Lehmann's bounds on four ¹Σ⁺ levels of FLi¹⁰⁺ at R = 1.25 bohr

Two electrons move in the continuum around fixed nuclei: F and Li are a distance R apart, where R = 1.25. In atomic units Ĥ = h₁ + h₂ + 1/r₁₂, with h = −∇²/2 − 9/r_F − 3/r_Li. Energies omit the nuclear repulsion, 27/1.25 = 21.6. The point group is C∞v, of whose rotations about the z axis only multiples of 45° are used to sort the states. In the sector ¹Σ⁺ (totally symmetric), the levels are E₀ ≤ E₁ ≤ …, with each multiplet counted once. Enclose the lowest few together.

Energy bounds are rounded outwards (lower ones and ρ down, upper ones up), and certified gaps are rounded up. Heights above E₀ and their percentages come from the printed bounds.

The states of h below −4.65 are counted by the eigenvalues above 1 of its Birman–Schwinger kernel. Expanding that in 1300 Sturmians, with a bound on the rest, shows that eigenvalue number 19 is at most 0.966, so there are only 18: 8×σ + 4×π + δ. Gaussian orbitals |i⟩ approximate those, and 3×π + 6×σ + δ more allow for correlation. Bounds on their residuals prove h ≥ Σ eᵢ|i⟩⟨i| − 4.65(1 − P), where P projects on all 32. These are the main ones used below, with their radius about the centre of charge, their mean inverse distance from each kind of centre (which shows where they sit) and their e:

orbital | √⟨r²⟩ | ⟨1/r_F⟩ | ⟨1/r_Li⟩ | e
1σ | 0.366 | 9.00 | 0.80 | −42.908
2σ | 0.636 | 1.89 | 1.54 | −13.670
3σ | 0.851 | 2.29 | 0.63 | −12.004
4σ | 0.95 | 1.30 | 2.80 | −10.726
5σ | 1.3 | 1.01 | 0.80 | −6.638
6σ | 1.6 | 1.06 | 0.46 | −5.841
7σ | 1.3 | 1.06 | 1.27 | −5.503

Without repulsion a configuration has its bare energy, the sum of its e. A state with an electron outside P is only known to lie above −42.908 − 4.65 = −47.558, a ceiling on every bound from these orbitals. Bazley's projection restores part of the repulsion: by Cauchy–Schwarz, 1/r₁₂ is at least the operator that is (Q r₁₂ Q)⁻¹ on a set Q of configurations and 0 elsewhere, so that replacement lowers every level.

Alone in Q, a configuration is lifted by 1/⟨r₁₂⟩, which is less than its true ⟨1/r₁₂⟩, while the others stay at their bare energies. The lowest few are:

sector | configuration | bare | ⟨r₁₂⟩ | bare + 1/⟨r₁₂⟩ | ⟨1/r₁₂⟩
¹Σ⁺ | (1σ)² | −42.908 − 42.908 = −85.816 | 0.2430 | −81.70 | 5.63
¹Σ⁺ | 1σ 2σ | −42.908 − 13.670 = −56.578 | 0.7443 | −55.23 | 1.88
¹Σ⁺ | 1σ 3σ | −42.908 − 12.004 = −54.912 | 0.6246 | −53.31 | 2.23
¹Σ⁺ | 1σ 4σ | −42.908 − 10.726 = −53.634 | 1.114 | −52.74 | 1.30
¹Σ⁺ | 1σ 5σ | −42.908 − 6.638 = −49.546 | 1.289 | −48.77 | 0.991
¹Σ⁺ | 1σ 6σ | −42.908 − 5.841 = −48.749 | 1.358 | −48.01 | 1.04
¹Σ⁺ | 1σ 7σ | −42.908 − 5.503 = −48.411 | 1.299 | −47.64 | 1.06

That projection supplies a ρ ≤ Eₙ. Take the lowest n Ritz functions ψ of K correlated Gaussians, with upper bounds λ and residuals r = (Ĥ − λ)ψ. If their matrix of (Ĥ − x)(Ĥ − ρ) has k negative eigenvalues, then at least k levels lie between x and ρ, so Eₙ₋ₖ > x. That is Lehmann's bound. Even with half its kinetic energy, h is certified to stay above −90. So with T the electrons' kinetic energy and any s > 0, Ĥ + c ≥ (T + s)/2 for c = 180 + s/2. Dividing the product by Ĥ + c gives a weighted bound, in which (ρ + c)μ takes the place of ‖r‖² when x is near λ, for a certified μ ≥ 2⟨r|(T + s)⁻¹|r⟩. For comparison, "one by one" estimates the gap from applying that to single functions from the top down, each taking as its ρ the better of the result for the level above and Bazley's bound on it.

¹Σ⁺ has 14·15/2 (σ⊗σ) + 7·8/2 (π⊗π) + 2·3/2 (δ⊗δ) = 136 configurations. With Q made from the lowest orbitals:

orbitals | size of Q | E₀ ≥ | E₁ ≥ | E₂ ≥ | E₃ ≥ | E₄ ≥
1 | 1 | −81.702 | −56.578 | −54.912 | −53.634 | −49.546
2 | 3 | −81.665 | −55.219 | −54.912 | −53.634 | −49.546
4 | 4 | −81.657 | −55.215 | −54.912 | −53.634 | −49.546
5 | 7 | −81.585 | −55.212 | −53.634 | −53.255 | −49.546
8 | 13 | −81.560 | −55.119 | −53.254 | −52.556 | −49.546
13 | 22 | −81.547 | −55.096 | −53.249 | −52.555 | −48.749
18 | 47 | −81.520 | −55.082 | −53.179 | −52.485 | −48.732
26 | 79 | −81.387 | −55.026 | −53.038 | −52.418 | −48.663
32 | 136 | −80.744 | −54.951 | −52.883 | −52.294 | −48.637

Take n = 4, ρ = −48.64, s = 50 and c = 205. In brackets is each Ritz value's gap to its weighted lower bound, with both rounded outwards:

K | λ₀ | λ₁ | λ₂ | λ₃ | seconds
8 | −78.810 (75.599) | −53.212 (84.416) | −51.038 (61.470) | −50.100 (42.509) | 0.4
16 | −80.093 (8.332) | −54.486 (28.887) | −52.381 (27.192) | −51.681 (21.263) | 0.8
32 | −80.292 (0.559) | −54.854 (3.474) | −52.756 (4.156) | −52.152 (3.979) | 1.7
64 | −80.332 (0.032) | −54.899 (0.416) | −52.804 (0.463) | −52.223 (0.956) | 3.9
128 | −80.3345 (0.0039) | −54.906 (0.033) | −52.809 (0.034) | −52.233 (0.089) | 11
256 | −80.33479 (0.00048) | −54.9067 (0.0046) | −52.8100 (0.0073) | −52.233 (0.019) | 32

At K = 256, the certified gaps compare with the estimates from the matrix's diagonal alone:

level | ‖r‖²/(ρ − λ) | unweighted gap | μ(ρ + c)/(ρ − λ) | weighted gap | one by one
E₀ | 57.4/31.69479 ≈ 1.8 | 1.9 | 9.66×10⁻⁵·156.36/31.69479 ≈ 0.00048 | 0.00048 | 0.00057
E₁ | 47.3/6.2667 ≈ 7.5 | 12 | 0.000183·156.36/6.2667 ≈ 0.0046 | 0.0046 | 0.014
E₂ | 56.3/4.1700 ≈ 14 | 14 | 0.000191·156.36/4.1700 ≈ 0.0072 | 0.0073 | 0.052
E₃ | 52.4/3.593 ≈ 15 | 11 | 0.000415·156.36/3.593 ≈ 0.018 | 0.019 | 0.018

level | leading configurations (uncertified) | best enclosure | height above E₀
E₀ | (1σ)² over 99% | [−80.33527, −80.33479] | —
E₁ | 1σ 2σ 93%, 1σ 4σ 5% | [−54.9113, −54.9067] | [25.42349, 25.42857] (±0.010%)
E₂ | 1σ 3σ 95% | [−52.8173, −52.8100] | [27.51749, 27.52527] (±0.014%)
E₃ | 1σ 4σ 90%, 1σ 2σ 5% | [−52.252, −52.233] | [28.08279, 28.10227] (±0.035%)